Density-matrix conditions for 1-azabutadiene in the Hubbard model

The molecule is C₃H₅N, with the SMILES C=CC=N. Its four heavy atoms, numbered in that order, have one π orbital each, and the three bonds are 1–2–3–4. The Hamiltonian is H = −t Σ hᵢⱼ + Σ εᵢnᵢ + U Σ nᵢ↑nᵢ↓, where hᵢⱼ = Σσ (c†ᵢσ cⱼσ + h.c.) hops along a bond. Here t = 1 and U = 4, so energies are in units of t. The site energy εᵢ is −0.5 on nitrogen 4, and 0 elsewhere.

We bound E₀, the lowest energy of this finite lattice model with four π electrons and any spin, by minimizing ⟨H⟩ under conditions that every two-electron density matrix obeys. The dual solutions are verified in interval arithmetic.

Bounds are rounded outwards (lower ones down, upper ones up). Gaps, gains and their percentages come from the printed numbers, and those marked ≤ are rounded up.

The Hückel levels are −1.712, −0.812, 0.460 and 1.565, so four free electrons close a shell below a gap of 1.272. The best determinant found, which breaks spin symmetry with |n↑ − n↓| up to 0.88, gives E₀ ≤ −1.9405 and a numerical eigenvector of spin 0 over 36 determinants gives E₀ ≤ −2.4616, a correlation energy of 0.5211.

Averaged over spin rotations, the one- and two-electron density matrices have 86 distinct entries, which fix ⟨H⟩ and are tied by ⟨Σnᵢ⟩ = 4 and ⟨c†c(Σnᵢ − 4)⟩ = 0. Condition D asks for ⟨A†A⟩ ≥ 0 for every combination A of products cc, which gives blocks of 10 singlet and 6 triplet pairs. Alone, it lets all 6 electron pairs take the ground state of two electrons with the one-body terms divided by 3. That energy is at least −0.8867 for a singlet and −0.8415 for a triplet, so E₀ ≥ 6×(−0.8867) = −5.3202. This puts 3.10 electrons in one orbital.

Q does the same for c†c†, and G for c†c less a constant, with 16 charge and 16 spin operators. T1 and T2 ask for ⟨A†A + AA†⟩ ≥ 0 with A made of ccc or of c†cc, in which three-electron terms cancel; T2 has 64 spin-½ and 24 spin-3/2 operators.

conditions | largest block | seconds | E₀ ≥ | gap/correlation energy
DQ | 10 | 0.07 | −2.966 | 97%
DG | 16 | 0.09 | −2.5318 | 13%
DQG | 16 | 0.1 | −2.5174 | 11%
DQG + T1 | 20 | 0.1 | −2.4634 | 0.35%
DQG + T2 terms within a bond | 22 | 0.1 | −2.5174 | 11%
DQG + T2 terms on any two atoms | 40 | 0.2 | −2.4661 | 0.86%
DQG + T1 + T2 | 64 | 0.4 | −2.4617 | ≤0.02%

The optima found violate the missing conditions by these lowest eigenvalues, for A with a unit vector of coefficients over distinct products of spin orbitals.

optimum | Q (singlet, triplet) | G (charge, spin) | T1 (spin ½, 3/2) | T2 (spin ½, 3/2)
D | −0.92, −0.92 | −1.4, −3.1 | −0.98, −0.98 | −3.1, −3.1
DQ | imposed | −0.26, −0.26 | −0.14, −0.10 | −0.32, −0.25
DG | −0.040, −0.0025 | imposed | −0.040, −0.020 | −0.065, −0.039
DQG | imposed | imposed | −0.019, −0.0092 | −0.032, −0.025
DQG + T1 | imposed | imposed | imposed | −0.0023, ≈ 0

A most violated T2 operator at the DQG optimum has 15%, 75% and 10% of its weight on one, two and three atoms. Of the 0.0557 that T1 and T2 gain together, T1 alone brings 97% and T2 within bonds 0%. Taking one block out of DQG lowers its unrounded bound by 0.091 for G's spin block, 0.031 for G's charge block, 0.013 for D's singlets and 0.013 for Q's singlets, and by under 0.001 for D's triplets or Q's triplets. Some of the uncertified optimal moments compare with the trial state's as follows.

moment | DQ | DQG | all five | trial state
⟨n₁⟩ | 0.992 | 0.994 | 0.996 | 0.996
⟨n₂⟩ | 0.997 | 0.994 | 0.996 | 0.996
⟨n₃⟩ | 0.978 | 0.976 | 0.973 | 0.973
⟨n₄⟩ | 1.033 | 1.035 | 1.034 | 1.034
⟨n₁↑n₁↓⟩ | 0.063 | 0.067 | 0.071 | 0.071
⟨n₂↑n₂↓⟩ | 0.065 | 0.089 | 0.095 | 0.095
⟨n₃↑n₃↓⟩ | 0.056 | 0.082 | 0.085 | 0.085
⟨n₄↑n₄↓⟩ | 0.085 | 0.089 | 0.092 | 0.092
⟨h₁₂⟩ | 1.483 | 1.267 | 1.314 | 1.314
⟨h₂₃⟩ | 0.562 | 0.768 | 0.685 | 0.685
⟨h₃₄⟩ | 1.482 | 1.273 | 1.321 | 1.321
⟨S₁·S₂⟩ | −0.863 | −0.535 | −0.552 | −0.552
⟨S₂·S₃⟩ | −0.152 | −0.212 | −0.162 | −0.162
⟨S₃·S₄⟩ | −0.862 | −0.532 | −0.550 | −0.550
natural occupation 1 | 1.793 | 1.794 | 1.789 | 1.789
natural occupation 2 | 1.793 | 1.600 | 1.629 | 1.630
natural occupation 3 | 0.207 | 0.400 | 0.374 | 0.374
natural occupation 4 | 0.207 | 0.206 | 0.208 | 0.208

As the electron number N varies, the first three rungs give these lower bounds.

N | best determinant | trial spin | E₀ ≤ | DQ | DG | DQG | last gap/correlation energy
2 | −2.63500 | 0 | −2.86242 | −2.86243 | −2.86243 | −2.86243 | ≤0.01%
3 | −2.634 | 1/2 | −3.031 | −3.311 | −3.151 | −3.121 | 23%
4 | −1.9405 | 0 | −2.4616 | −2.966 | −2.5318 | −2.5174 | 11%
5 | 1.148 | 1/2 | 0.723 | 0.421 | 0.038 | 0.628 | 22%
6 | 4.80833 | 0 | 4.53704 | 4.53703 | 3.826 | 4.53703 | ≤0.01%